A Landau-level droplet of four spin-polarized fermions at L = 18 with inverse-square repulsion: bounds from smaller clusters

Four spin-polarized fermions in the plane are restricted to one Landau level, with orbitals of angular momentum 0, 1, 2, … and total angular momentum L = 18, which leaves 34 states. A pair of relative angular momentum m (odd) has the energy V_m = 1/m, which is 1/r² in the lowest level, scaled. Bound the least interaction energy E.

Bounds are rounded outwards (lower ones down, upper ones up), the certificate's constant down, and the first term of each S(x) up. Gaps come from the printed numbers.

The energy is Σ V_m n_m, where n_m ≥ 0 is the mean number of pairs with that m, so conditions on the n_m bound it from below. The m of the 6 pairs sum to 4/2 times the part of L that isn't in the centre of mass, so Σ m n_m ≤ 4·18/2 = 36, a mean m ≤ 6. The optimum, on the convex hull of V_m, is n₅ = 3 and n₇ = 3, with V₅ = 0.2 and V₇ = 1/7, so E ≥ 3·0.2 + 3·(1/7) → 1.02.

The guiding-centre structure factor at wave number √x is a mean square. Averaged over directions, that says S(x) = 2 exp(x/2) + Σ n_m L_m(x) ≥ 0, with Laguerre's L_m. With the first term rounded up, that optimum has S(0.6) ≈ 2.7 + 3·(−0.534) + 3·(−0.504) ≈ −0.4. Imposing it at 19 points up to x = 5 gives 1.11, at n₃ ≈ 0.262, n₅ ≈ 4.65 and n₁₁ ≈ 1.09 (rounded afterwards). The rounded certificate is V_m ≥ 0.5172 − 0.0357 m + 0.26 L_m(0.6) for m = 1, 3, …, 17, so E ≥ 6·0.5172 − 0.0357·36 − 0.26·2.7 ≥ 1.11.

Clusters give another bound. Let e_k(M) be the least energy of k particles with angular momentum M. Any k of the four have the same energy per pair as the whole, and a mean internal M ≤ 18(k − 1)/3, so the lower convex hull of e_k over all M ≤ 18 bounds that energy. Only M near the mean are listed, but the hull also takes in the others, bounded by diagonalization or by the hull for k − 1.
k = 3, mean M ≤ 12: for M = 7 to 17, e₃ ≥ 1.3, 1.3, 0.7543, 0.7543, 0.7236, 0.55, 0.55, 0.5452, 0.4305, 0.4305, 0.4269. The hull rests on M = 12, so E ≥ (6/3)·0.55 ≥ 1.10.

From above, the best single configuration, in the orbitals 3, 4, 5, 6, has n₁, n₃, …, n₁₅ ≈ 0.88, 1.05, 1.08, 1.34, 1.19, 0.45, 0, 0 and, from all its unrounded n_m, E ≤ 1.82. Diagonalization gives 0.01, 2.07, 1.53, 0.91, 0.66, 0.51, 0.26, 0.06 and E ≤ 1.28.
bound | largest matrix | E ≥ | gap/1.28 | time
pairs | 1 | 1.02 | 20% | –
pairs and S(x) | 1 | 1.11 | 13% | 2 ms
k = 3 | 24 | 1.10 | 14% | 10 ms

For L = 15 to 20, the best of these methods, rerun at each L, put E in [1.37, 1.82], [1.28, 1.78], [1.19, 1.76], [1.11, 1.28], [1.04, 1.28], [0.99, 1.25].